Ising wheel of seven spins with a staggered mode

With Pauli matrices X, Y, Z, and no cut-off on the quanta, whose energy is the unit,
H = h + a†a + gV(a + a†), g = 0.3,
h = X₁ + X₂ + X₃ + X₄ + X₅ + X₆ + X₇ − 0.25(Z₁Z₂ + Z₁Z₃ + Z₁Z₄ + Z₁Z₅ + Z₁Z₆ + Z₁Z₇ + Z₂Z₃ + Z₂Z₇ + Z₃Z₄ + Z₄Z₅ + Z₅Z₆ + Z₆Z₇),
V = Z₁ − Z₂ − Z₃ − Z₄ − Z₅ − Z₆ − Z₇.
Enclose the lowest energy E.

Bounds are rounded outwards (lower ones down, upper ones up). Gaps come from the printed numbers.

h has the lowest level −7.238. With |A|² = A†A, dropping |a + gV|² leaves h − 0.09V² ≥ −8.296, where
V² = 7 − 2(Z₁Z₂ + Z₁Z₃ + Z₁Z₄ + Z₁Z₅ + Z₁Z₆ + Z₁Z₇ − Z₂Z₃ − Z₂Z₄ − Z₂Z₅ − Z₂Z₆ − Z₂Z₇ − Z₃Z₄ − Z₃Z₅ − Z₃Z₆ − Z₃Z₇ − Z₄Z₅ − Z₄Z₆ − Z₄Z₇ − Z₅Z₆ − Z₅Z₇ − Z₆Z₇).
The bound ignores the commutators
C = [h, V] = −2i(Y₁ − Y₂ − Y₃ − Y₄ − Y₅ − Y₆ − Y₇),
D = [V, C] = −4(X₁ + X₂ + X₃ + X₄ + X₅ + X₆ + X₇),
C†C = 28 − 8(Y₁Y₂ + Y₁Y₃ + Y₁Y₄ + Y₁Y₅ + Y₁Y₆ + Y₁Y₇ − Y₂Y₃ − Y₂Y₄ − Y₂Y₅ − Y₂Y₆ − Y₂Y₇ − Y₃Y₄ − Y₃Y₅ − Y₃Y₆ − Y₃Y₇ − Y₄Y₅ − Y₄Y₆ − Y₄Y₇ − Y₅Y₆ − Y₅Y₇ − Y₆Y₇).

Eigenstates have ⟨[H, Va]⟩ = ⟨(C − V)a − gV²⟩ = 0. Adding cg times this and its adjoint turns the square into |a + g(1 − c)V − gcC|², and leaves h − g²[(1 + c²)V² − c(1 − c)D + c²C†C]. Its lowest level, a lower bound on E for any c, is at least −8.137 at c = 0.1, −8.097 at 0.15, −8.085 at 0.2, −8.101 at 0.25 and −8.147 at 0.3 (near the best of eleven values tried, 0.1 s in all). For c = 0.2 the operator is
h − 0.0936V² + 0.0144D − 0.0036C†C = −0.756 + 0.9424(X₁ + X₂ + X₃ + X₄ + X₅ + X₆ + X₇) + 0.0288(Y₁Y₂ + Y₁Y₃ + Y₁Y₄ + Y₁Y₅ + Y₁Y₆ + Y₁Y₇ − Y₂Y₃ − Y₂Y₄ − Y₂Y₅ − Y₂Y₆ − Y₂Y₇ − Y₃Y₄ − Y₃Y₅ − Y₃Y₆ − Y₃Y₇ − Y₄Y₅ − Y₄Y₆ − Y₄Y₇ − Y₅Y₆ − Y₅Y₇ − Y₆Y₇) − 0.0628(Z₁Z₂ + Z₁Z₃ + Z₁Z₄ + Z₁Z₅ + Z₁Z₆ + Z₁Z₇) − 0.4372(Z₂Z₃ + Z₂Z₇ + Z₃Z₄ + Z₄Z₅ + Z₅Z₆ + Z₆Z₇) − 0.1872(Z₂Z₄ + Z₂Z₅ + Z₂Z₆ + Z₃Z₅ + Z₃Z₆ + Z₃Z₇ + Z₄Z₆ + Z₄Z₇ + Z₅Z₇).

The adiabatic bound works with the coordinate q = (a + a†)/2 instead. The zero-point energy of an oscillator of frequency κ gives a†a ≥ (1 − κ²)q² − (1 − κ)/2, and what is left can be minimized at each q. The lowest level of h + 0.6qV is concave in q, so it lies above its chords, and its slope is at most 4.2 in size. At q = 0, ±0.4, …, ±2.8 it is at least −7.238, −7.543, −8.256, −9.179, −10.233, −11.391, −12.639, −13.967. With κ = 0.15 the worst piece is −6.017 − 2.635q + 0.9775q² − 0.425, at q ≈ 1.348, so E ≥ −8.218. A finer and wider grid gives −8.205 at κ = 0.15, and a coherent state at q = 1.3 gives E ≤ −7.741.

Ritz gives −7.529 with 1 quantum, −7.675 with 2, −7.819 with 4 and −7.8709 with 8. From below, E ≥ x if every 128×128 pivot Fₙ = h + n − x − (n + 1)g²VFₙ₊₁⁻¹V is positive, where a completed square shows Fₙ ≥ n/2 for large n. With that and Ritz at 29 quanta, E is in [−7.8720149, −7.8720148] (0.8 s). Relative to the shift from h's level (≈ 0.634) the gaps are 67% (square), 34% (commutator) and 53% (adiabatic).

uncertified means | h | V² | D | C†C
lowest level at c = 0 | −6.74 | 17.27 | 23.40 | 14.29
at c = 0.2 | −6.58 | 18.92 | 22.12 | 15.10
Ritz state, with ⟨a†a⟩ ≈ 1.2 | −6.34 | 18.87 | 20.71 | 27.55

As g varies, with the lower bounds on the left:
g | square | commutator (c) | adiabatic (κ) | E | coherent state
0.075 | −7.284 | −7.268 (0.2) | −7.273 (0.93) | [−7.257, −7.256] | −7.237
0.15 | −7.434 | −7.369 (0.2) | −7.388 (0.75) | [−7.321, −7.320] | −7.237
0.225 | −7.731 | −7.588 (0.2) | −7.628 (0.4) | [−7.468, −7.467] | −7.258
0.3 | −8.296 | −8.085 (0.2) | −8.205 (0.15) | [−7.873, −7.872] | −7.741
0.45 | −11.537 | −11.439 (0.1) | −11.746 (0.05) | [−11.292, −11.291] | −11.248
0.6 | −18.476 | −18.431 (0.03) | −18.849 (0) | [−18.359, −18.358] | −18.335